A two-dimensional exciton moving across a magnetic field

An electron and a hole with mass ratio m_h/m_e = 1 have pseudomomentum K = 0.25 across a field B = 1, which puts their guiding centres K/B = 0.25 apart. In units with reduced mass and Coulomb coupling 1, their relative motion has H = ½p² + 0.125(x − 0.25)² + 0.125y² − 1/r. Enclose E, the lowest level with even parity under y → −y, in the 2D continuum.

Bounds, including intermediate ones, are rounded outwards (lower ones down, upper ones up), and each ε up to which W ≥ 0 is proved is rounded down. Gaps and percentages come from the printed numbers.

Expanded, H = H₀ − 1/r with H₀ = ½p² + 0.125r² − 0.0625x + 0.0078125. Its normal modes have Ω = 0.5 along x; Ω = 0.5 along y. So its spectrum in the sector starts at E₀ = 0.5.

Dropping the harmonic terms leaves the Coulomb level n = 1/2, so E ≥ −2. Giving 0.49p² to the attraction puts its level n = 1/2 at −2/0.98. Then H₀ − 0.49p² starts at 0.5·√0.02 ≥ 0.070. Together, E ≥ −1.971. From above, the trial function e^(−λr) with n, abs(m) = 1/2, 0 has ⟨H⟩ = 0.5λ² − 2λ + 0.0078125 + 0.1875/λ², and λ = 2 gives E ≤ −1.945.

To prove E ≥ ε, show that H − ε has no negative eigenvalue. For a share t of the kinetic energy, write H − ε = [t(p² + λ²)/2 − 1/r] + W. The bracket is diagonal in the Sturmians, which are Coulomb functions with the common exponent λ and ⟨1/r⟩ = 1. Its entries are tλn − 1, with n = radial nodes + |m| + ½, so only the first few are negative. If W ≥ 0, then W ≥ WP(PWP)⁻¹PW for any projector P (Aronszajn), and with P on a few Sturmians that leaves a finite matrix. For one function φ, with w = ⟨s, Wφ⟩ on each Sturmian s, the determinant changes sign, so that one negative eigenvalue is lifted, if ⟨φ, Wφ⟩ + Σw²/(tλn − 1) < 0. Sturmians left out of a table have w = 0.

Take t = 0.877, λ = 2.2 and ε = −1.949. Then H₀ − 0.4385p² starts at 0.5·√0.123 ≥ 0.17535. That is at least ε + tλ²/2 = 0.17334, so W ≥ 0. For the single Sturmian φ with n, abs(m) = 1/2, 0,
  Wφ = [0.1353/r − 0.4631875 + 0.125r² − 0.0625x]φ.
The table has each operator's element between s and φ at λ = 1. By scaling, w is their sum with the weights −0.4631875/2.2 ≈ −0.21054, 0.125/2.2³ ≈ 0.011739 and −0.0625/2.2² ≈ −0.012913, plus 0.1353 for s = φ.
s (n, abs(m)) | overlap | r² | x | w | tλn − 1 | w²/(tλn − 1)
1/2, 0 | 1/2 | 3/4 | 0 | 0.03883 | −0.0353 | −0.04271
3/2, 0 | −1/2 | −9/4 | 0 | 0.07886 | 1.8941 | 0.003283
3/2, 1 | 0 | 0 | 3/4 | −0.009685 | 1.8941 | 5.0e-5
5/2, 0 | 0 | 9/4 | 0 | 0.02641 | 3.8235 | 1.8e-4
5/2, 1 | 0 | 0 | −√3/4 | 0.005591 | 3.8235 | 8.2e-6
7/2, 0 | 0 | −3/4 | 0 | −0.008804 | 5.7529 | 1.3e-5
The last column and ⟨φ, Wφ⟩ = 0.03883 add up to −3.5e-4 < 0. That lifts the bracket's only negative entry, so E ≥ −1.949.

Now P takes all Sturmians with n ≤ N. The upper bound is Rayleigh–Ritz's in the same shells, with its own λ, and both are checked in interval arithmetic.
N | functions | λ | t | lower | upper | gap/binding | seconds, given λ
1/2 | 1 | 2.1 | 0.939 | −1.94767 | −1.9453 | 9.7e-4 | 0.01
3/2 | 3 | 1.8 | 0.99997 | −1.947634 | −1.947537 | 4.0e-5 | 0.01
5/2 | 6 | 2 | 0.993 | −1.9476119 | −1.947597 | 6.1e-6 | 0.01
9/2 | 15 | 2 | 0.993 | −1.94761039 | −1.94761018 | 8.6e-8 | 0.01
The binding energy obeys 2.44761018 ≤ E₀ − E ≤ 2.44761039, and relative gaps use its lower end. The earlier lower bounds fall short of the best upper one by 2.1% (free atom), 0.96% (shared kinetic energy) and 0.057% (one-function projection).

Perturbation theory from −2 adds 7/128 at first order, and −0.002426 (|m| = 0) and −3.204e-4 (|m| = 1) at second order. Its total, −1.948059, is below the best lower bound by 0.018% of the binding energy.

At N = 3/2 and λ = 1.8, a small t leaves more Sturmians with tλn < 1, and a large t makes W ≥ 0 fail sooner:
t | 1/(tλ) | W ≥ 0 is proved up to ε = | lower
0.1 | 5.56 | 0.312 | none found
0.2 | 2.78 | 0.123 | none found
0.5 | 1.11 | −0.457 | −1.94811
0.99997 | 0.556 | −1.618 | −1.947634
0.99998 | 0.556 | −1.618 | −1.947634

The best Ritz function's moments (uncertified), with the first trial's in brackets, are ⟨1/r⟩ ≈ 4.08 (4.00), ⟨x²⟩ ≈ 0.173 (0.188), ⟨y²⟩ ≈ 0.172 (0.188) and ⟨x⟩ ≈ 0.00842 (0). The weights of abs(m) = 0 and 1 are 0.99989 and 1.1e-4.

Varying K/B, which leaves E₀ the same:
K/B | binding at least | at most
0.025 | 2.4550 | 2.4551
0.15 | 2.4524 | 2.4525
0.25 | 2.4476 | 2.4477
0.325 | 2.4423 | 2.4425

The sector's lowest level of H + gx is concave in g, and its slope is the mean ⟨x⟩. So the chords between lower bounds at ±g and E ≤ −1.94761018 enclose that mean.
g | lower at g | lower at −g | mean ≥ | ≤
0.02 | −1.94746889 | −1.94780593 | 0.0070 | 0.0098
0.002 | −1.94759381 | −1.94762751 | 0.00818 | 0.00867
0.0002 | −1.94760871 | −1.94761208 | 0.0073 | 0.0095
The exciton's velocity is dE/dK = 0.25·(0.25 − ⟨x⟩), so 0.06033 ≤ dE/dK ≤ 0.06046, against 0.0625 without the field.